Three lower bounds compared for a quartic-plus-sextic potential in four dimensions

(a) A particle in four dimensions has H = −∇² + V with V = 4r⁶ + 2r⁴ (ħ²/2m = 1). E₀ is its lowest energy with angular momentum ℓ = 1. Bound E₀ by a solvable potential, by a factorization and by Temple's inequality.
(b) As in (a), with V = 4r⁶ + 9r⁴.

Bounds are rounded outwards (lower ones down, upper ones up), and energy variances are rounded up. Gaps, percentages and ratios of misses come from the rounded numbers as printed.

(a) Writing ψ = rYf(r), with Y a spherical harmonic, makes f a radial function in 6 dimensions, with ∇²f = f″ + 5f′/r and weight r⁵.

The harmonic potential V₀ = 49r²/4 has levels eₙ = (7/2)(4n + 6). Since
  V − V₀ + 53/8 = 4r⁶ + 2r⁴ − 49r²/4 + 53/8 = 4r²(r² − 1)² + 10(r² − 13/16)² + 3/128 ≥ 0
min–max gives E₀ ≥ 21 − 53/8 = 115/8.

For real W(r), integrating ‖f′ + Wf‖² by parts gives H = A†A + U, with A = d/dr + W and U = V + div W − W², where div W = W′ + 5W/r (it is enough to treat f that vanish near r = 0). As A†A ≥ 0, E₀ ≥ inf U, and a number lies under U if the difference can be written with no negative term. With W = br² + a, U = 4r⁶ + (2 − b²)r⁴ − 2abr² + 7br − a² + 5a/r, and inf U is largest near a = 0.746 and b = 3.23. For W = 16r²/5 + 23/30,
  div W = 112r/5 + 23/(6r) and W² = 256r⁴/25 + 368r²/75 + 529/900
  U = 4r⁶ − 206r⁴/25 − 368r²/75 + 112r/5 − 529/900 + 23/(6r)
  r(U − 329/20) = 4r⁷ − 206r⁵/25 − 368r³/75 + 112r²/5 − 7667r/450 + 23/6 = (r − 1/2)²[r(r − 1)²(4r² + 12r + 369/25) + (282/25)(r − 157/144)² + 19073/846720] + (244211/352800)(r − 247/298)² ≥ 0
so E₀ ≥ 329/20 = 16.45.

Let E₁ be the next level in this sector. The harmonic potential V₀ = 16r² has levels eₙ = 4(4n + 6). Since
  V − V₀ + 10 = 4r⁶ + 2r⁴ − 16r² + 10 = (r² − 1)²(4r² + 10) ≥ 0
min–max gives E₁ ≥ 40 − 10 = 30. If E₁ ≥ ρ, then (H − E₀)(H − ρ) ≥ 0, so a state of mean energy η < ρ and variance σ² gives Temple's bounds η − σ²/(ρ − η) ≤ E₀ ≤ η.

For f = (1 + 2r²)φ with φ = e^(−3r²), (H − 17)f = (8r⁸ + 8r⁶ − 70r⁴ + 50r² − 5)φ. Averaging over the normalized φ², ⟨rⁿ⁺²⟩/⟨rⁿ⟩ = (n + 6)/12, so ⟨r²⟩ = 1/2, ⟨r⁴⟩ = 1/3, ⟨r⁶⟩ = 5/18, ⟨r⁸⟩ = 5/18, ⟨r¹⁰⟩ = 35/108, ⟨r¹²⟩ = 35/81, ⟨r¹⁴⟩ = 35/54 and ⟨r¹⁶⟩ = 175/162. Then
  ‖f‖² = ⟨4r⁴ + 4r² + 1⟩ = 4/3 + 2 + 1 = 13/3
  (f, (H − 17)f) = ⟨16r¹⁰ + 24r⁸ − 132r⁶ + 30r⁴ + 40r² − 5⟩ = 140/27 + 20/3 − 110/3 + 10 + 20 − 5 = 5/27
  ‖(H − 17)f‖² = ⟨64r¹⁶ + 128r¹⁴ − 1056r¹² − 320r¹⁰ + 5620r⁸ − 7080r⁶ + 3200r⁴ − 500r² + 25⟩ = 5600/81 + 2240/27 − 12320/27 − 2800/27 + 14050/9 − 5900/3 + 3200/3 − 250 + 25 = 2285/81
so η = 17 + (5/27)/(13/3) = 1994/117 and σ² = (2285/81)/(13/3) − (5/117)² < 6.51. Thus E₀ ≥ 1994/117 − 6.51/(30 − 1994/117) > 16.54.

So 16.54 ≤ E₀ ≤ 17.05, a gap of 3.0% of the height above the bottom of the well. Numerically (uncertified) E₀ ≈ 16.814. On the same scale the lower bounds 14.37, 16.45 and 16.54 miss it by 15%, 2.2% and 1.6%, and the upper by 1.4%. Here Temple's inequality comes 0.364/0.274 ≈ 1.3 times closer than the factorization.

(b) The harmonic potential V₀ = 16r² has levels eₙ = 4(4n + 6). Since
  V − V₀ + 28/5 = 4r⁶ + 9r⁴ − 16r² + 28/5 = 4r²(r² − 1/2)² + 13(r² − 17/26)² + 11/260 ≥ 0
min–max gives E₀ ≥ 24 − 28/5 = 92/5.

With W = br³ + ar, U = (4 − b²)r⁶ + (9 − 2ab)r⁴ + (8b − a²)r² + 6a, and inf U is largest near a = 3.47 and b = 1.62. For W = 8r³/5 + 139r/40,
  div W = 64r²/5 + 417/20 and W² = 64r⁶/25 + 278r⁴/25 + 19321r²/1600
  U = 36r⁶/25 − 53r⁴/25 + 1159r²/1600 + 417/20
  U − 104/5 = 36r⁶/25 − 53r⁴/25 + 1159r²/1600 + 1/20 = (36/25)r²(r² − 3/4)² + (1/25)(r² − 137/128)² + 1711/409600 ≥ 0
so E₀ ≥ 104/5 = 20.8.

The harmonic potential V₀ = 25r² has levels eₙ = 5(4n + 6). Since
  V − V₀ + 99/8 = 4r⁶ + 9r⁴ − 25r² + 99/8 = 4r²(r² − 1)² + 17(r² − 29/34)² + 1/136 ≥ 0
min–max gives E₁ ≥ 50 − 99/8 = 301/8.

For f = φ = e^(−5r²/2), (H − 30)f = (4r⁶ + 9r⁴ − 25r²)φ. Averaging over the normalized φ², ⟨rⁿ⁺²⟩/⟨rⁿ⟩ = (n + 6)/10, so ⟨r²⟩ = 3/5, ⟨r⁴⟩ = 12/25, ⟨r⁶⟩ = 12/25, ⟨r⁸⟩ = 72/125, ⟨r¹⁰⟩ = 504/625 and ⟨r¹²⟩ = 4032/3125. Then
  (f, (H − 30)f) = ⟨4r⁶ + 9r⁴ − 25r²⟩ = 48/25 + 108/25 − 15 = −219/25
  ‖(H − 30)f‖² = ⟨16r¹² + 72r¹⁰ − 119r⁸ − 450r⁶ + 625r⁴⟩ = 64512/3125 + 36288/625 − 8568/125 − 216 + 300 = 294252/3125
so η = 30 − 219/25 = 531/25 and σ² = 294252/3125 − (219/25)² < 17.5. Thus E₀ ≥ 531/25 − 17.5/(301/8 − 531/25) > 20.17.

So 20.80 ≤ E₀ ≤ 21.24, a gap of 2.1% of the height above the bottom of the well. Numerically (uncertified) E₀ ≈ 20.929. On the same scale the lower bounds 18.40, 20.80 and 20.17 miss it by 12%, 0.62% and 3.6%, and the upper by 1.5%. Here the factorization comes 0.759/0.129 ≈ 5.9 times closer than Temple's inequality.